Bounds on the charge gap of an acyclic C₁₄H₁₆ non-Kekulé diradical in the extended Hubbard model

The molecule is C₁₄H₁₆, with the SMILES [CH2]C=CC(=C)C=C([CH2])C=C(C=C)C=C. Its 14 carbons, numbered in that order, have one π orbital each, and the 13 bonds are 1–2–3–4–5, 6–7–8, 9–10–11–12, 13–14, 4–6, 7–9 and 10–13. The Hamiltonian is H = −t Σ hᵢⱼ + U Σ nᵢ↑nᵢ↓ + V Σ (nᵢ − 1)(nⱼ − 1), where hᵢⱼ = Σσ (c†ᵢσ cⱼσ + h.c.) hops along a bond. Here t = 1, U = 6 and V = 1 on the bonds, so energies are in units of t.

E(N) is the lowest energy of this finite lattice model with N π electrons and any spin. We bound Δ = E(15) + E(13) − 2E(14), the model's ionization energy less its electron affinity.

Bounds are rounded outwards (lower ones down, upper ones up). Differences and percentages come from the printed numbers.

The Hückel levels are ±2.1602, ±1.9161, ±1.5174, ±1.0904, ±1, ±0.4130 and 0 (twice), so 14 free electrons leave an open shell, with two in the two orbitals at 0. The graph is bipartite, so particle–hole symmetry gives E(15) = E(13) + 6.

energy | N = 13 | N = 14 | N = 15 | second difference
free electrons | −16.1942 | −16.1942 | −16.1942 | 0.0000
best determinant found (upper bounds) | −5.948 | −4.924 | 0.052 | 3.952
matrix-product state (upper bounds) | −7.609 | −6.207 | −1.609 | 3.196

To prove Δ > 0, lower bounds on E(13) and E(15) must add up to more than 2×(−6.207) = −12.414. For each N we minimize ⟨H⟩ over moments for which ⟨A†B⟩ is a positive semidefinite matrix and ⟨A†(Σnᵢ − N)⟩ = 0, averaging over the symmetry (11↔13, 12↔14), and verify the dual solution in interval arithmetic. For N = 13 and 15 every multiplet has a member with total Sᶻ = ½, so that is fixed too. Rung 0 draws A and B from 1, cᵢσ, nᵢ, nᵢ↑nᵢ↓, cᵢ↑cᵢ↓ and the spins Sᵢ, and each later rung adds a family, all together with adjoints, spin-rotated images and i ↔ j.

rung | added | most moments | seconds | E(13) ≥ | E(14) ≥ | E(15) ≥ | Δ ≥ | Δ ≤
0 | – | 927 | 3.8 | −16.812 | −16.195 | −10.812 | −15.210 | 23.172
1 | nᵢ↓cᵢ↑ on the 14 atoms | 1337 | 3.9 | −10.822 | −8.603 | −4.822 | −3.230 | 7.988
2 | c†ᵢσ cⱼσ′ and cᵢσ cⱼσ′ on the 13 bonds | 3385 | 49 | −9.345 | −7.280 | −3.345 | −0.276 | 5.342

No rung decides the sign of Δ, which the trial states put at 3.196. The last brackets on the three energies are 1.736, 1.073 and 1.736 wide, which makes that on Δ 5.618 wide, or 176% of the trial states' |Δ|.

Rung 1 gives these bounds when it is told less about the sector.

rung 1 with | E(13) ≥ | E(14) ≥ | E(15) ≥ | Δ ≥ | Δ ≤
no condition on Sᶻ | −10.854 | −8.603 | −4.854 | −3.294 | 7.988
only ⟨Σnᵢ⟩ = N | −10.949 | −8.691 | −4.949 | −3.484 | 8.164

These are some of the last rung's uncertified moments, with the symmetry-averaged trial states' in brackets.

moment | N = 13 | N = 14 | N = 15
⟨n₁⟩ | 0.940 (0.970) | 1.000 (1.000) | 1.060 (1.030)
⟨n₂⟩ | 0.929 (0.965) | 1.000 (1.000) | 1.071 (1.035)
⟨n₃⟩ | 0.916 (0.922) | 1.000 (1.000) | 1.084 (1.077)
⟨n₄⟩ | 0.908 (0.891) | 1.000 (1.000) | 1.092 (1.109)
⟨n₅⟩ | 0.945 (0.938) | 1.000 (1.000) | 1.054 (1.062)
⟨n₆⟩ | 0.916 (0.800) | 1.000 (1.000) | 1.084 (1.200)
⟨n₇⟩ | 0.910 (0.853) | 1.000 (1.000) | 1.090 (1.147)
Σ⟨nᵢ↑nᵢ↓⟩ | 0.654 (0.821) | 0.892 (0.933) | 1.654 (1.821)

For other values of V rung 2 gives:

V | E(13) | E(14) | E(15) | Δ ≥ | trial Δ | Δ ≤
0 | [−8.420, −6.856] | [−6.562, −5.430] | [−2.420, −0.856] | 0.020 | 3.148 | 5.412
0.75 | [−9.089, −7.397] | [−7.085, −5.994] | [−3.089, −1.397] | −0.190 | 3.194 | 5.376
1.5 | [−9.905, −8.098] | [−7.711, −6.678] | [−3.905, −2.098] | −0.454 | 3.160 | 5.226
3 | [−12.583, −10.596] | [−10.001, −8.716] | [−6.583, −4.596] | −1.734 | 2.240 | 4.810
6 | [−39.408, −38.277] | [−34.816, −32.312] | [−33.408, −32.277] | −8.192 | −5.930 | −0.922